Exactly solvable pieces for the mixed-spin (2, 1/2) Heisenberg model on a modulated square-octagon lattice, J = (1, 1, 1/2, 2/3)

Spins 2 (A sites) and 1/2 (B sites) sit on an infinite square-octagon lattice with a periodic pattern of couplings. Its 2D cell has four sites (A1, A2, B1, B2), and A2(0,−1) is A2 shifted by (0,−1) cells. Each cell's six bonds form four symmetry classes:
class 1, J₁ = 1: A1–B1, A2–B2 (making dimers)
class 2, J₂ = 1: A1–A2(0,−1) (making dimers)
class 3, J₃ = 1/2: A1–B2, A2–B1 (making dimers)
class 4, J₄ = 2/3: B1–B2(1,0) (making dimers)
H = Σ J Sᵢ·Sⱼ counts each bond once, with ħ = 1. Bound the ground-state energy per site, e.

Decimal bounds are rounded outwards (lower ones down, upper ones up). Gaps and percentages come from the printed numbers.

Let cₖ be the mean of ⟨S·S⟩ over class k. The classes have 1/2, 1/4, 1/2 and 1/4 bonds per site, so e = (1/2)c₁ + (1/4)c₂ + (1/4)c₃ + (1/6)c₄. An operator inequality on a small piece, averaged over its symmetry copies, constrains c₁, c₂, c₃ and c₄ in any state. Minimizing e under such constraints gives a lower bound. A piece's sites are numbered as listed, and a sum of spins shares its letter with its quantum number.

Single bonds allow −3/2 ≤ c₁, c₃ ≤ 1 for spins 1/2 and 2, −6 ≤ c₂ ≤ 4 for spins 2 and 2 and −3/4 ≤ c₄ ≤ 1/4 for spins 1/2 and 1/2, so e ≥ −11/4, with the optimum c = (−3/2, −6, −3/2, −3/4).

Stars.
(a) On the two-arm star {B1, A1, A2}, K = S₂+S₃ and T = S₁+K give S₁·K = (1/2)T(T+1) − (1/2)K(K+1) − 3/8, with minimum −5/2 at (K, T) = (4, 7/2) (next −2 at (3, 5/2), then −3/2 at (2, 3/2)). Its bonds 1–2 (class 1) and 1–3 (class 3) give c₁ + c₃ ≥ −5/2, which the last optimum's −3 violates.
(b) On the two-arm star {A1, B1, A2(0,−1)}, K = S₂+S₃ and T = S₁+K give S₁·K = (1/2)T(T+1) − (1/2)K(K+1) − 3, with minimum −7 at (K, T) = (5/2, 1/2) (next −11/2 at (5/2, 3/2), then −9/2 at (3/2, 1/2)). Its bonds 1–2 (class 1) and 1–3 (class 2) give c₁ + c₂ ≥ −7, which the last optimum's −15/2 violates.
(c) On the two-arm star {B1, B2(1,0), A1}, K = S₂+S₃ and T = S₁+K give S₁·K = (1/2)T(T+1) − (1/2)K(K+1) − 3/8, with minimum −7/4 at (K, T) = (5/2, 2) (next −5/4 at (3/2, 1), then 3/4 at (3/2, 2)). Its bonds 1–3 (class 1) and 1–2 (class 4) give c₁ + c₄ ≥ −7/4, which the last optimum's −9/4 violates.
(d) On the three-arm star {A1, B1, B2, A2(0,−1)}, K = S₂+S₃+S₄ and T = S₁+K give S₁·K = (1/2)T(T+1) − (1/2)K(K+1) − 3, with minimum −8 at (K, T) = (3, 1) (next −6 at (2, 0) and (3, 2), then −5 at (2, 1)). Its bonds 1–2 (class 1), 1–4 (class 2) and 1–3 (class 3) give c₁ + c₂ + c₃ ≥ −8, which the last optimum's −9 violates.
By (a), (b), (c) and (d), e = (1/12)(c₁ + c₃) + (1/12)(c₁ + c₂) + (1/6)(c₁ + c₄) + (1/6)(c₁ + c₂ + c₃) ≥ −5/24 − 7/12 − 7/24 − 4/3 = −29/12, now at c = (−3/2, −11/2, −1, −1/4).

Complete multipartite pieces.
(e) On the square {B1, B2, A1, A2} (opposite corners first), K = S₁+S₂, L = S₃+S₄ and T = K+L give K·L = (1/2)T(T+1) − (1/2)L(L+1) − (1/2)K(K+1), with minimum −5 at (K, L, T) = (1, 4, 3) (next −4 at (1, 3, 2)). Its bonds 1–3, 2–4 (class 1) and 1–4, 2–3 (class 3) give 2c₁ + 2c₃ ≥ −5, which the last optimum's −5 just meets.
They gain nothing, as c = (−3/2, −11/2, −1, −1/4) still satisfies the one inequality kept for these pieces.

Trial states give upper bounds.
Put B1 and B2 down and A1 and A2 up, reversing with each step along the first or second axis. Then 2 of 2, 1 of 1, 2 of 2 and 1 of 1 bonds are antiparallel, so c = (−1, −4, −1, −1/4) and e ≤ −43/24 < −1.7916.
On each antiparallel bond of class 1, 2 or 4, with i up and j down, now apply exp(−2iθ SˣᵢSʸⱼ), and write s = sin θ, u = cos θ. These gates commute, and a partner of spin S shortens a site's mean spin by u^(2S). Summing 2S over a site's partners gives m = 5. With g = uᵐ⁻¹, a gated bond's ⟨S·S⟩ is multiplied by gᵢgⱼ + s(gᵢ + gⱼ), and any other's by u^(2S) for each partner that its ends don't share:
  c₁ = −u⁸ − 2su⁴
  c₂ = −4u⁸ − 8su⁴
  c₃ = −u¹⁰
  c₄ = −(1/4)u⁸ − (1/2)su⁴
At s = 0.19, c ≈ (−1.2163, −4.8652, −0.8321, −0.3041) and e ≤ −2.0831.
Or isolate the two-arm stars {A1, B1, A2(0,−1)} and {A2, B2, A1(0,1)} and the bond {B1(0,1), B2(1,1)}, repeated by (1,0) and (0,2). Rotation-averaged ground states make all other bonds vanish. On {A1, B1, A2(0,−1)}, the levels are those of (b). So e ≤ (−2 × 7 − 1/2)/8 = −29/16 = −1.8125.

Each row keeps the pieces above it, except in the last column. Gaps run from the exact fractions above to the −2.0831 of the gated state, relative to its magnitude.
pieces added | inequalities kept for these pieces (the strongest for each left side) | e ≥ | gap | e ≥ from these and single bonds
single bonds | 8 | −2.7500 | 32% | −2.7500
stars | 7 | −2.4167 | 16% | −2.4167
complete multipartite pieces | 1 | −2.4167 | 16% | −2.6250
The last column also rests on:
  for complete multipartite pieces, e = (1/4)c₁ + (1/4)c₂ + (1/6)c₄ + (1/8)(2c₁ + 2c₃) ≥ −3/8 − 3/2 − 1/8 − 5/8 = −21/8
Of the inequalities kept in all rows together, three aren't printed above, as no bound in the table needs them.

So −2.4167 ≤ e ≤ −2.0831. The gated state leaves slack 0.4516 in (a), 0.9185 in (b), 0.2296 in (c) and 1.0864 in (d). Multiplied by 1/12, 1/12, 1/6 and 1/6, that is 11.3%, 22.9%, 11.5% and 54.3% of the gap of 0.3336. With e ≤ −2.0831, the inequalities above force c₁ ≤ −0.166; c₂ ≤ −4.165; c₃ ≤ 0.335. Separable pairs have c₂ ≥ −4, so there are entangled bonds in class 2.

Varying J₃ alone also uses:
  c₁ + c₃ + c₄ ≥ −11/4, from equal weights on the three-arm star {B1, B2(1,0), A1, A2}
The bound is then a broken line:
J₃ | optimal c | e ≥
0 to 1 | (−3/2, −11/2, −1, −1/4) | −13/6 − (1/2)J₃
1 to 2 | (−1, −11/2, −3/2, −1/4) | −23/12 − (3/4)J₃